Ground-state bootstrap of coupled anharmonic modes

On the whole of ℝ², with ħ = 1, H = ½(p_x² + p_y²) + V and
  V = 2x² + x⁴ + 0.25y⁴ + x²y − 0.25xy².
Bound the ground energy E₀ on both sides.

Bounds, including derived ones, are rounded outwards (lower ones down, upper ones up). Widths, growth factors and percentages come from the printed numbers, and keep two significant digits.

The partial derivatives of V are
  V_x = 4x³ + 2xy − 0.25y² + 4x
  V_y = y³ + x² − 0.5xy
Stationarity, ⟨[H, O]⟩ = 0, gives
  O = xp_x: ⟨p_x²⟩ = 4⟨x⁴⟩ + 2⟨x²y⟩ − 0.25⟨xy²⟩ + 4⟨x²⟩
  O = yp_y: ⟨p_y²⟩ = ⟨y⁴⟩ + ⟨x²y⟩ − 0.5⟨xy²⟩
  O = p_x: 4⟨x³⟩ + 2⟨xy⟩ − 0.25⟨y²⟩ + 4⟨x⟩ = 0
  O = p_y: ⟨y³⟩ + ⟨x²⟩ − 0.5⟨xy⟩ = 0
So E₀ = ⟨ε⟩, with ε = 3x⁴ + 0.75y⁴ + 2.5x²y − 0.625xy² + 4x².

Every state has ⟨O†O⟩ ≥ 0, and the ground state also has ⟨O†[H, O]⟩ ≥ 0, as O cannot lower its energy. For O = ∂_x + W, with a polynomial W, these are ⟨P⟩ ≥ 0 and ⟨N⟩ ≥ 0, where
  P = xV_x + W² − W_x, N = ½V_xx − 2WV_x + 0.5|∇W|², and likewise in the other variables.

From below:
  O = ∂_x + 2.2x − 0.1y²: P₁ = 4x⁴ + 0.01y⁴ + 2x²y − 0.69xy² + 8.84x² − 2.2
  O = ∂_y − 0.1 + 0.8y + 1.2x² − 0.2y²: P₂ = 1.44x⁴ − 0.48x²y² + 1.04y⁴ + 2.92x²y − 0.5xy² − 0.32y³ − 0.24x² + 0.68y² + 0.24y − 0.79
  ε − 0.5P₁ − 0.5P₂ = 0.28x⁴ + 0.24x²y² + 0.225y⁴ + 0.04x²y − 0.03xy² + 0.16y³ − 0.3x² − 0.34y² − 0.12y + 1.495
This equals 1.31 + vᵀGv, where the positive pivots of G's Gaussian elimination show that it is a sum of squares:
  v = (y², xy, x², y, 1), G = [0.225, 0, 0.1, 0.08, −0.19; 0, 0.04, 0, −0.015, 0; 0.1, 0, 0.28, 0.02, −0.15; 0.08, −0.015, 0.02, 0.04, −0.06; −0.19, 0, −0.15, −0.06, 0.185], pivots ≈ 0.23, 0.040, 0.24, 0.0049, 0.0042
Hence E₀ ≥ 1.31.

From above:
  O = ∂_x + 2.8x: N₃ = −22.4x⁴ − 11.2x²y + 1.4xy² − 16.4x² + y + 5.92
  O = ∂_y + 1.9y: N₄ = −3.8y⁴ − 3.8x²y + 1.9xy² + 1.5y² − 0.25x + 1.805
  −ε − 0.2N₃ − 0.25N₄ + 0.02V_x + 0.02V_y = 1.48x⁴ + 0.2y⁴ + 0.08x³ + 0.69x²y − 0.13xy² + 0.02y³ − 0.7x² + 0.03xy − 0.38y² + 0.1425x − 0.2y − 1.63525
This equals −2.02 + vᵀGv:
  v = (y², x², y, x, 1), G = [0.2, 0, 0.01, −0.065, −0.233; 0, 1.48, 0.345, 0.04, −0.381; 0.01, 0.345, 0.086, 0.015, −0.1; −0.065, 0.04, 0.015, 0.062, 0.07125; −0.233, −0.381, −0.1, 0.07125, 0.38475], pivots ≈ 0.20, 1.5, 0.0051, 0.024, 0.014
Hence E₀ ≤ 2.02.

Give weight 1 to x and y and weight 2 to each momentum. Both conditions, for all O up to a total weight, and stationarity, for products of two such O, form a semidefinite program in the moments. Its least and greatest ⟨H⟩ bound E₀, and its duals are checked exactly. The width between the bounds is relative to the zero-point energy, E₀ − min V ≈ 1.54.

constraints | free moments | lower | upper | width | seconds
⟨V⟩ with position moments only | 14 | −0.0001 | none | — | 0.02
weight 2, without ⟨O†[H, O]⟩ ≥ 0 | 11 | 1.33 | none | — | 0.03
weight 2 (8 operators) | 17 | 1.33 | 1.95 | 0.40 | 0.03
weight 3 (16 operators) | 35 | 1.5350 | 1.559 | 0.016 | 0.1
weight 4 (30 operators) | 52 | 1.537534 | 1.53789 | 2.3×10⁻⁴ | 0.6
weight 5 (50 operators) | 85 | 1.53754636 | 1.53754682 | 3.0×10⁻⁷ | 4

Trial states give E₀ ≤ 1.5445 (Hartree product) and E₀ ≤ 1.53754639 (44 oscillator states a variable). The bootstrap's upper bound passes the first at weight 4.

With constraints left out at weight 4, each bound's distance from the opposite end of the best interval, [1.53754636, 1.53754639], grows by the factor in brackets:

restriction | lower | upper
momenta appear in no product | 1.5306 (×560) | 1.90 (×1100)
no product of two momenta | 1.537466 (×6.5) | 1.53799 (×1.3)
no O above weight 2 mixes variables | 1.53735 (×16) | 1.5425 (×14)
no O of weight 4 acts on x | 1.53718 (×30) | 1.5426 (×15)
no O of weight 4 acts on y | 1.5358 (×140) | 1.552 (×42)

The same constraints bound other means. The further columns are uncertified.

mean of | certified at weight 4 | a loose optimum at weight 2, without ⟨O†[H, O]⟩ ≥ 0 | Hartree product state
x | [0.02232, 0.02242] | 0.028 | 0.020
y | [−0.17421, −0.17337] | −0.13 | −0.17
x² | [0.20755, 0.20765] | 0.23 | 0.21
y² | [0.4840, 0.4855] | 0.64 | 0.48
xy | [−0.01130, −0.01120] | −0.015 | −0.0034
x⁴ | [0.12334, 0.12345] | 0.055 | 0.12
p_x² | [1.22271, 1.22297] | 1.08 | 1.23

The covariance of x and y is in [−0.00744, −0.00729], so they are anticorrelated. The variance of y is at least 0.453, so the dipole sum rule makes its polarizability at least 4 × 0.453² ≥ 0.820. A Gaussian with variances 0.2 and 0.43, centred at (0.02, −0.16), gives E₀ ≤ 1.5580, above the best upper bound by 1.3% of the zero-point energy.